An off-centre donor in a parabolic dot and a magnetic field

The confinement has ω_x = 0.5, ω_y = 0.5 and ω_z = 0.25, and B = 1 lies along z. In effective atomic units and without spin, H = ½(p + A)² + 0.125(x − 1)² + 0.125y² + 0.03125z² − 1/r, with A = (−½y, ½x, 0). Enclose E, the lowest level with odd parity under z → −z, in the 3D continuum.

Bounds, including intermediate ones, are rounded outwards (lower ones down, upper ones up). Gaps and percentages come from the printed numbers.

Expanded, H = H₀ − 1/r with H₀ = ½p² + 0.25ρ² + 0.03125z² − 0.25x + ½L_z + 0.125, where ρ² = x² + y². Its normal modes have Ω⁴ − 1.5Ω² + 0.0625 = 0, or Ω = 0.2071 and 1.207; Ω = 0.25 along z, with one quantum of 0.25 for the odd parity. So its spectrum in the sector starts at E₀ ≈ 1.082.

By the diamagnetic inequality in the half-space z > 0, 0.195(p + A)² − 1/r ≥ −0.125/0.39. The rest of H is at least 0.7883, so E ≥ 0.4677. Giving 0.145p² to the attraction puts its level n = 2 at −0.125/0.29. Then H₀ − 0.145p² has Ω⁴ − 1.21Ω² + 0.011025 = 0, or Ω = 0.095819 and 1.0958; Ω = 0.21065 along z, with one quantum of 0.21065 for the odd parity; and a classical minimum of −29/336, so it's at least 0.8254. Together, E ≥ 0.3943. From above, the trial function r e^(−λr) with nℓ, m = 2p, 0 has ⟨H⟩ = 0.5λ² − 0.5λ + 0.125 + (57/64)/λ², and λ = 1.3 gives E ≤ 0.8470.

To prove E ≥ ε, show that H − ε has no negative eigenvalue. For a share t of the kinetic energy, write H − ε = [t(p² + λ²)/2 − 1/r] + W. The bracket is diagonal in the Sturmians, which are Coulomb functions with the common exponent λ and ⟨1/r⟩ = 1. Its entries are tλn − 1, with n = radial nodes + ℓ + 1, so only the first few are negative. If W ≥ 0, then W ≥ WP(PWP)⁻¹PW for any projector P (Aronszajn), and with P on a few Sturmians that leaves a finite matrix. For one function φ, with w = ⟨s, Wφ⟩ on each Sturmian s, the determinant changes sign, so that one negative eigenvalue is lifted, if ⟨φ, Wφ⟩ + Σw²/(tλn − 1) < 0. Sturmians left out of a table have w = 0.

Take t = 0.27, λ = 1.5 and ε = 0.541. Then H₀ − 0.135p² has Ω⁴ − 1.23Ω² + 0.013225 = 0, or Ω = 0.104152 and 1.10415; Ω = 0.213600 along z, with one quantum of 0.213600 for the odd parity; and a classical minimum of −27/368, so it's at least 0.85118. That is at least ε + tλ²/2 = 0.84475, so W ≥ 0. For the single Sturmian φ with nℓ, m = 2p, 0, which L_z annihilates,
  Wφ = [2.19/r − 1.541 + 0.25ρ² + 0.03125z² − 0.25x]φ.
The table has each operator's element between s and φ at λ = 1. By scaling, w is their sum with the weights −1.541/1.5 ≈ −1.02733, 0.25/1.5³ ≈ 0.0740741, 0.03125/1.5³ ≈ 0.00925926 and −0.25/1.5² ≈ −0.111111, plus 2.19 for s = φ.
s (nℓ, m) | overlap | ρ² | z² | x | w | tλn − 1 | w²/(tλn − 1)
2p, 0 | 2 | 6 | 9 | 0 | 0.6631 | −0.19 | −2.314
3p, 0 | −1 | −9 | −27/2 | 0 | 0.2357 | 0.215 | 0.2584
3d, 1 | 0 | 0 | 0 | −3√2/2 | 0.2357 | 0.215 | 0.2584
3d, −1 | 0 | 0 | 0 | 3√2/2 | −0.2357 | 0.215 | 0.2584
4p, 0 | 0 | 9√10/5 | 27√10/10 | 0 | 0.5007 | 0.62 | 0.4044
4d, 1 | 0 | 0 | 0 | √3/2 | −0.09622 | 0.62 | 0.01493
4d, −1 | 0 | 0 | 0 | −√3/2 | 0.09622 | 0.62 | 0.01493
4f, 0 | 0 | −12√10/5 | 12√10/5 | 0 | −0.4919 | 0.62 | 0.3903
5p, 0 | 0 | −3√5/5 | −9√5/10 | 0 | −0.1180 | 1.025 | 0.01358
5f, 0 | 0 | 6√5/5 | −6√5/5 | 0 | 0.1739 | 1.025 | 0.02950
The last column and ⟨φ, Wφ⟩ = 0.6631 add up to −0.0081 < 0. That lifts the bracket's only negative entry, so E ≥ 0.541.

Now P takes all Sturmians with n ≤ N. The upper bound is Rayleigh–Ritz's in the same shells, with its own λ, and both are checked in interval arithmetic.
N | functions | λ | t | lower | upper | gap/binding | seconds, given λ
2 | 1 | 1.6 | 0.252 | 0.549 | 0.85 | 0.66 | 0.02
3 | 4 | 2.1 | 0.167 | 0.581 | 0.74 | 0.35 | 0.03
4 | 10 | 2.5 | 0.125 | 0.600 | 0.672 | 0.16 | 0.03
6 | 35 | 2.5 | 0.1204 | 0.6185 | 0.6305 | 0.026 | 0.05
8 | 84 | 2.5 | 0.1194 | 0.62235 | 0.6242 | 0.0040 | 0.2
11 | 220 | 3 | 0.08818 | 0.623094 | 0.623168 | 1.6e-4 | 0.8
15 | 560 | 3 | 0.08817 | 0.6231316 | 0.6231332 | 3.5e-6 | 10
With E₀ ≈ 1.08210678, the binding energy obeys 0.4589735 ≤ E₀ − E ≤ 0.4589752, and relative gaps use its lower end. The earlier lower bounds fall short of the best upper one by 34% (diamagnetic inequality), 50% (shared kinetic energy) and 18% (one-function projection). For a host like ZnSe (mass 0.16, permittivity 9) the energy unit is 53.8 meV, so this level lies about 24.7 meV below E₀ at 74.3 T.

Keeping only the lowest angular momenta, at N = 11 and the same λ, with t searched afresh:
max ℓ | its weight in ψ at N = 15 (uncertified) | lower | upper
1 | 0.7368 | 0.49 | 0.78
2 | 0.1756 | 0.591 | 0.698
3 | 0.0597 | 0.6150 | 0.652
4 | 0.0204 | 0.6197 | 0.6331
5 | 0.0050 | 0.6218 | 0.6273

The best Ritz function's moments (uncertified), with the first trial's in brackets, are ⟨1/r⟩ ≈ 0.517 (0.650), ⟨x²⟩ ≈ 1.14 (0.888), ⟨y²⟩ ≈ 0.630 (0.888), ⟨z²⟩ ≈ 3.98 (2.66), ⟨x⟩ ≈ 0.689 (0) and ⟨L_z⟩ ≈ −0.239 (0).

Varying a factor on the confining frequencies:
factor | E₀ | binding at least | at most
0.3 | 0.6345 | 0.34476 | 0.34508
0.7 | 0.8728 | 0.41635 | 0.41638
1 | 1.082 | 0.45897 | 0.45898
1.4 | 1.385 | 0.50688 | 0.50690

The sector's lowest level of H + gx is concave in g, and its slope is the mean ⟨x⟩. So the chords between lower bounds at ±g and E ≤ 0.6231332 enclose that mean.
g | lower at g | lower at −g | mean ≥ | ≤
0.07 | 0.6640276 | 0.5670605 | 0.58 | 0.81
0.007 | 0.6278814 | 0.6182279 | 0.678 | 0.701
0.0008 | 0.6236818 | 0.6225773 | 0.6857 | 0.6949